Random isotopes in a harmonic body-centred cubic lattice: the zero-point energy

Atoms of mass 1 on the infinite body-centred cubic lattice have one displacement x each. A site has 8 neighbours. A bond costs ½K(x_i − x_j)², with K = 1. Independently, with probability 1/2, each atom has its mass multiplied by 1/4.
Bound the quantum ground-state energy per atom, e, with ħ = 1.

Bounds and ranges, including those in percent, are rounded outwards (lower ends down, upper ends up). Gaps and other percentages come from the printed bounds.

Let ξ = 1 or 4 be the factor on an atom's inverse mass, so that ξ_k = ⟨ξᵏ⟩ = 5/2, 17/2, 65/2, 257/2, 1025/2. With D the force-constant matrix in mass-weighted coordinates, e = ½ tr √D per atom. This is 1.38730 to 1.38735 if every ξ = 1, and 2.77461 to 2.77469 if every ξ = 4. It is jointly concave in the ξ's and, as a trace norm, jointly convex in their square roots. By Jensen's inequality, the uniform crystal with ξ = 5/2 gives e ≤ 2.1936, and that with ξ = 9/4 = ⟨√ξ⟩² gives e ≥ 2.0809. The latter is also the energy of two pure domains, up to rounding.

At most μ₀ = 1 mode per atom can have ω > 0. The moments μ_k = tr Dᵏ per atom are sums over closed walks on the atoms. Staying has the weight 8/m, and stepping along a bond −K/m. Using one atom j times brings a factor ξ_j:
μ₁ = 8ξ₁ = 20
μ₂ = 64ξ₂ + 8ξ₁² = 594
μ₃ = 512ξ₃ + 192ξ₁ξ₂ = 20720
μ₄ = 4096ξ₄ + 2048ξ₁ξ₃ + 1032ξ₂² + 112ξ₁²ξ₂ + 96ξ₁⁴ = 776998
μ₅ = 32768ξ₅ + 20480ξ₁ξ₄ + 20800ξ₂ξ₃ + 2240ξ₁²ξ₃ + 2240ξ₁ξ₂² + 3840ξ₁³ξ₂ = 30488400

Now 2e sums ω over the modes, and μ_k sums ω²ᵏ. By Hölder's inequality, e ≤ ½√(μ₀μ₁) ≤ 2.2361 and e ≥ ½√(μ₁³/μ₂) ≥ 1.8349. Polynomials that are nonnegative for ω ≥ 0 and have no odd power beyond ω, summed over the modes, do better:
(ω − 3)²(ω − 6)²(ω² + 18ω + 99) = ω⁶ − 108ω⁴ + 6075ω² − 26244ω + 32076 ≥ 0, so 52488e ≤ 32076μ₀ + 6075μ₁ − 108μ₂ + μ₃, or e ≤ 2.0985.
ω(ω − 4)²(ω − 6)²(31ω³ + 620ω² + 4444ω + 12000) = 31ω⁸ − 3368ω⁶ + 137968ω⁴ − 3200256ω² + 6912000ω ≥ 0, so 13824000e ≥ 3200256μ₁ − 137968μ₂ + 3368μ₃ − 31μ₄, or e ≥ 2.0073.

Such polynomials with n double roots need the moments up to μ_2n, and the best roots are Gauss nodes. The moments are exact, from an expansion in the fluctuations of ξ with the listed number of terms.
n | μ_2n/μ_(2n−1) | terms | e ≥ | e ≤ | gap/upper bound | seconds from n − 1 to n
2 | 37.5 | 468 | 2.0144 | 2.0983 | 4.0% | 0.004
3 | 40.7 | 5020 | 2.0677 | 2.0877 | 0.96% | 0.01
4 | 43.0 | 50352 | 2.0763 | 2.0855 | 0.44% | 0.1
5 | 44.8 | 485240 | 2.0796 | 2.0844 | 0.23% | 1
The moments haven't caught up with the lower bound from uniform crystals, and 2.0809 ≤ e ≤ 2.0844.

The random mixture lies at most 0.17% above two pure domains. At other probabilities, with n = 4 or the domains for the lower bound:
probability | μ₁ | μ₂ | e ≥ | e ≤ | excess over domains
0.1 | 10.4 | 173.52 | 1.52603 (domains) | 1.52843 | at most 0.16%
0.25 | 14 | 328.5 | 1.7341 (domains) | 1.7377 | at most 0.21%
0.75 | 26 | 868.5 | 2.4277 (domains) | 2.4313 | at most 0.15%
0.9 | 29.6 | 1037.52 | 2.63587 (domains) | 2.63797 | at most 0.080%